A sum of squares for a Heisenberg magnet on a graph of eight sites and nine bonds

Site i has spin sᵢ and spin vector Sᵢ (ħ = 1). Enclose the lowest eigenvalue E₀ of
  (a) H = 5S₁·S₂ + 2S₂·S₃ + 2S₂·S₄ + 2S₃·S₅ + 2S₃·S₆ + 2S₄·S₅ + 2S₄·S₆ + 5S₅·S₇ + 5S₆·S₈, with all spins 1/2
  (b) H = 2S₁·S₂ + S₂·S₃ + S₂·S₄ + S₃·S₅ + S₃·S₆ + S₄·S₅ + S₄·S₆ + 2S₅·S₇ + 2S₆·S₈, with all spins 1/2
  (c) H = 2S₁·S₂ + S₂·S₃ + S₂·S₄ + 2S₃·S₅ + 2S₃·S₆ + 2S₄·S₅ + 2S₄·S₆ + 2S₅·S₇ + 2S₆·S₈, with all spins 1/2

Bounds are rounded outwards (lower ones down, upper ones up). Percentages come from the rounded numbers as printed.

(a) The aim is to write the energy as a constant plus squares A†A, whose means cannot be negative. Write [i j] for 4Sᵢ·Sⱼ. For spins ½, [i j]² = 3 − 2[i j] and [i j][j k] + [j k][i j] = 2[i k]. H is unchanged by the site permutations (1 7 8)(2 5 6), (3 4) and (1 7)(2 5). Average the ground state over the group that these generate, and write ≃ between operators that then have equal means. Let K = 4H ≃ 15[1 2] + 12[2 3], and take
  A₁ = [3 4] − 2[4 6] − 3[4 8]
    A₁² = 42 − 2[3 4] − 4[3 6] − 6[3 8] − 8[4 6] + 12[6 8] − 18[4 8] ≃ 42 − 2[3 4] − 12[2 3] − 24[1 3] + 12[1 2]
  A₂ = 7 + [3 6] + [4 6] + 2[6 8]
    A₂² = 67 + 12[3 6] + 12[4 6] + 20[6 8] + 2[3 4] + 4[3 8] + 4[4 8] ≃ 67 + 24[2 3] + 20[1 2] + 2[3 4] + 8[1 3]
Let W = A₁² + 3A₂², and compare it with the energy term by term:
operator | coefficient in W | in 5K
[1 2] | 12 + 3·20 = 72 | 75
[2 3] | −12 + 3·24 = 60 | 60
[3 4] | −2 + 3·2 = 4 | 0
[1 3] | −24 + 3·8 = 0 | 0
1 | 42 + 3·67 = 243 | 0
So 5K ≃ W − 243 + 3[1 2] − 4[3 4]. As ⟨W⟩ ≥ 0 and each bracket is −3 or 1, 4E₀ ≥ (−243 − 9 − 4)/5 = −256/5 = −51.2.

For an upper bound, take the state with
  the singlets S₁·S₂ = S₅·S₇ = S₆·S₈ = −3/4
  S₃ᶻ = S₄ᶻ = 1/2
A bond between separate factors of the state gives ⟨Sᵢᶻ⟩⟨Sⱼᶻ⟩. This gives ⟨H⟩ = 5·(−3/4) + 5·(−3/4) + 5·(−3/4) = −45/4 = −11.25.

Hence −12.8 ≤ E₀ ≤ −11.25, a gap of 14% of the trial energy's depth below the spectrum's mean (at 0). Numerically (uncertified) E₀ ≈ −12.5427, so the upper bound has 83% of the slack.

(b) Average as before. Let K = 4H ≃ 6[1 2] + 6[2 3], and take
  A₁ = [3 4] − [4 7]
    A₁² = 6 − 2[3 4] − 2[3 7] − 2[4 7] ≃ 6 − 2[3 4] − 4[1 3]
  A₂ = 7 + [3 6] + [4 6] + 2[6 8]
    A₂² = 67 + 12[3 6] + 12[4 6] + 20[6 8] + 2[3 4] + 4[3 8] + 4[4 8] ≃ 67 + 24[2 3] + 20[1 2] + 2[3 4] + 8[1 3]
Let W = A₁² + A₂²:
operator | in W | in 4K
[1 2] | 20 | 24
[2 3] | 24 | 24
[3 4] | −2 + 2 = 0 | 0
[1 3] | −4 + 8 = 4 | 0
1 | 6 + 67 = 73 | 0
So 4K ≃ W − 73 + 4[1 2] − 4[1 3]. Thus 4E₀ ≥ (−73 − 12 − 4)/4 = −89/4 = −22.25.

For an upper bound, take the state with
  S₆ and S₃ + S₄ + S₈ (spin 3/2) coupled to spin 1 up, with scalar product −5/4 and ⟨S₃ᶻ⟩ = ⟨S₄ᶻ⟩ = ⟨S₈ᶻ⟩ = 5/12, ⟨S₆ᶻ⟩ = −1/4
  the singlets S₁·S₂ = S₅·S₇ = −3/4
In a group of sites at its largest spin p, Sᵢ acts as sᵢ/p times the group's spin, and an inner bond gives sᵢsⱼ. The moments follow from a rule: if spins p and q are coupled to total spin S with Sᶻ = S, the first has the mean z component [S(S+1) + p(p+1) − q(q+1)]/(2S + 2). This gives ⟨H⟩ = 2·(−3/4) − 5/12 − 5/12 + 2·(−3/4) + 2·(−5/12) = −14/3 ≤ −4.6666.

Hence −5.5625 ≤ E₀ ≤ −4.6666, a gap of 19% of the trial energy's depth below the spectrum's mean (at 0). Numerically E₀ ≈ −5.2937, so the upper bound has 70% of the slack.

(c) H is unchanged by the site permutations (3 4) and (5 6)(7 8). Average the ground state over the group that these generate, and write ≃ between operators that then have equal means. Let K = 4H ≃ 2[1 2] + 2[2 3] + 8[3 5] + 4[5 7], and take
  A₁ = 7 + 2[1 2] + [2 3] + [2 4]
    A₁² = 67 + 20[1 2] + 12[2 3] + 12[2 4] + 4[1 3] + 4[1 4] + 2[3 4] ≃ 67 + 20[1 2] + 24[2 3] + 8[1 3] + 2[3 4]
  A₂ = 5 + [3 6] + [4 6] + [6 8]
    A₂² = 34 + 8[3 6] + 8[4 6] + 8[6 8] + 2[3 4] + 2[3 8] + 2[4 8] ≃ 34 + 16[3 5] + 8[5 7] + 2[3 4] + 4[3 7]
Let W = A₁² + 6A₂²:
operator | in W | in 12K
[1 2] | 20 | 24
[2 3] | 24 | 24
[3 5] | 6·16 = 96 | 96
[5 7] | 6·8 = 48 | 48
[1 3] | 8 | 0
[3 4] | 2 + 6·2 = 14 | 0
[3 7] | 6·4 = 24 | 0
1 | 67 + 6·34 = 271 | 0
So 12K ≃ W − 271 + 4[1 2] − 8[1 3] − 14[3 4] − 24[3 7]. Thus 4E₀ ≥ (−271 − 12 − 8 − 14 − 24)/12 = −329/12 ≥ −27.4167.

For an upper bound, take the state with
  S₃ + S₄ + S₇ + S₈ (spin 2) and S₅ + S₆ (spin 1) coupled to spin 1 up, with scalar product −3 and ⟨S₃ᶻ⟩ = ⟨S₄ᶻ⟩ = ⟨S₇ᶻ⟩ = ⟨S₈ᶻ⟩ = 3/8, ⟨S₅ᶻ⟩ = ⟨S₆ᶻ⟩ = −1/4
  the singlet S₁·S₂ = −3/4
This gives ⟨H⟩ = 2·(−3/4) + 2·(−3/8) + 2·(−3/8) + 2·(−3/8) + 2·(−3/8) + 2·(−3/8) + 2·(−3/8) = −6.

Hence −6.8542 ≤ E₀ ≤ −6, a gap of 14% of the trial energy's depth below the spectrum's mean (at 0). Numerically E₀ ≈ −6.5958, so the upper bound has 70% of the slack.